A ground-state bootstrap for the XXZ chain in a transverse field

Each site n ∈ ℤ has a spin ½, with Pauli matrices Xₙ, Yₙ, Zₙ, and

H = Σₙ [YₙYₙ₊₁ + ZₙZₙ₊₁ + 1.5 XₙXₙ₊₁ − 0.5 Zₙ].

Without a trial state, bound ⟨ZₙZₙ₊₁⟩ and the energy per site, e, in every translation-invariant ground state.

Bounds are rounded outwards (lower ones down, upper ones up). Widths and percentages come from the printed bounds.

A ground state is stationary and no local operator A can lower its energy, so ⟨[H, A]⟩ = 0 and ⟨A†[H, A]⟩ ≥ 0. Here

[H, Xₙ] = 2i(−0.5Yₙ − Yₙ₋₁Zₙ + Zₙ₋₁Yₙ + YₙZₙ₊₁ − ZₙYₙ₊₁),
[H, Yₙ] = 2i(0.5Xₙ + 1.5Xₙ₋₁Zₙ − Zₙ₋₁Xₙ − XₙZₙ₊₁ + 1.5ZₙXₙ₊₁),
[H, Zₙ] = 2i(−1.5Xₙ₋₁Yₙ + Yₙ₋₁Xₙ + XₙYₙ₊₁ − 1.5YₙXₙ₊₁).

A semidefinite program over locally translation-invariant density matrices on three spins gives only ⟨ZₙZₙ₊₁⟩ ≥ −1. Each line adds one equation, or the real part of one inequality, rescaled and with its strings translated to the origin. It was picked for its gain and brevity, from up to 12 violated ones tried at that step. Its value at the previous optimum and the program's new bound follow. Any last steps that gained almost nothing are left out.
- A = Z₁ − 2Z₂ − 2iX₁Y₂: ⟨4Z₁ − 31X₁X₂ − 24Y₁Y₂ + 6Z₁Z₂ − 12X₁X₃ − 4Y₁Y₃⟩ ≥ 16 (was −6.00), and now ⟨ZₙZₙ₊₁⟩ ≥ −0.906.

Starting afresh from ⟨ZₙZₙ₊₁⟩ ≤ 1:
- A = X₁ − 2X₂ − 2iY₁Z₂: ⟨13Z₁ − 44Y₁Y₂ − 44Z₁Z₂ − 16Y₁Y₃ − 8Z₁Z₃⟩ ≥ 24 (was −52.00), and now ⟨ZₙZₙ₊₁⟩ ≤ 0.141.
- A = 2Y₁ + iX₁Z₂ − iZ₁X₂: ⟨5Z₁ − 20X₁X₂ + 6Y₁Y₂ − 15Z₁Z₂ − 6X₁X₃ + 4Y₁Y₃ − 4Z₁Z₃⟩ ≥ 10 (was −5.93), and now ⟨ZₙZₙ₊₁⟩ ≤ −0.058.
- A = X₁ − 2iY₁ − 2Z₁X₂: ⟨17Z₁ + 46X₁X₂ + 2Y₁Y₂ + 36Z₁Z₂ + 24X₁X₃ + 6X₁Z₂X₃ + 4Y₁Y₂Z₃ − 4Y₁Z₂Y₃ + 4Z₁X₂X₃⟩ ≤ −20 (was −13.48), and now ⟨ZₙZₙ₊₁⟩ ≤ −0.064.
- A = 2X₂ + iY₁Z₂ − iZ₁Y₂: ⟨5Z₁ + 2X₁X₂ − 14Y₁Y₂ − 14Z₁Z₂ + 6X₁X₃ − 4Y₁Y₃ − 4Z₁Z₃⟩ ≥ 8 (was 7.00), and now ⟨ZₙZₙ₊₁⟩ ≤ −0.068.

Starting afresh from e ≤ 1.667:
- A = 2Y₂ − 2iX₁Z₂ − Z₁Y₂: ⟨27Z₁ − 52X₁X₂ − 2Y₁Y₂ − 40Z₁Z₂ − 24X₁X₃ − 6X₁Z₂X₃ − 4Y₁Y₂Z₃ − 4Y₁Z₂Y₃ + 8Z₁X₂X₃ + 8Z₁Z₂Z₃⟩ ≥ 24 (was −108.67), and now e ≤ 0.543.
- A = 2X₁ − 2iY₁Z₂ + iZ₁Y₂: ⟨17Z₁ − 6X₁X₂ − 44Y₁Y₂ − 44Z₁Z₂ + 24X₁X₃ − 8Y₁Y₃ − 16Z₁Z₃⟩ ≥ 24 (was −59.73), and now e ≤ −0.369.
- A = 2Z₂ + iX₁Y₂ + Y₁Y₂: ⟨Z₁ + 17X₁X₂ + 11Y₁Y₂ − Z₁Z₂ + 6X₁X₃ − 3X₁Z₂X₃ − 2Y₁Y₂Z₃ − 2Y₁Z₂Y₃ + 5Z₁X₂X₃ + 2Z₁Z₂Z₃⟩ ≤ −5 (was 7.91), and now e ≤ −0.573.

The state may be averaged over complex conjugation and over the Pauli strings that commute with H, which settles many equations. With the remaining ones that fit the window (for single strings A within it), and the inequalities of all A on k adjacent spins, the bounds are as follows. Widths are those of e, relative to the estimate |e| ≈ 2.1078 from the trial state below.

spins | k | equations | ⟨ZₙZₙ₊₁⟩ | e | width / |e| | time
3 | 2 | 2 | −0.863 to −0.183 | −2.371 to −1.217 | 55% | 0.08 s
4 | 3 | 10 | −0.686 to −0.348 | −2.352 to −1.679 | 32% | 0.3 s
5 | 3 | 44 | −0.620 to −0.388 | −2.203 to −1.733 | 22% | 0.8 s
6 | 3 | 184 | −0.616 to −0.407 | −2.202 to −1.793 | 19% | 7 s

A matrix-product state of bond dimension 32 has ⟨ZₙZₙ₊₁⟩ = −0.5127 and proves e ≤ −2.1078. On six spins:

conditions | ⟨ZₙZₙ₊₁⟩
equations only | −0.822 to 0.911
equations, k = 1 | −0.822 to 0.381
equations, k = 2 | −0.683 to −0.250
equations, k = 3 | −0.616 to −0.407
e ≤ −2.1078 only | −0.737 to −0.377
equations, k = 3, e ≤ −2.1078 | −0.600 to −0.447

The interval from commutators, of width 0.209, is 1.7 times narrower than the one from the trial energy, of width 0.360. On six spins positivity alone gives e ≥ −2.202, and commutators add nothing to these digits. Without a trial state, the best bounds are −0.616 ≤ ⟨ZₙZₙ₊₁⟩ ≤ −0.407 and −2.202 ≤ e ≤ −1.793. They come from the first table's row for six spins. The programs' certificates are not printed.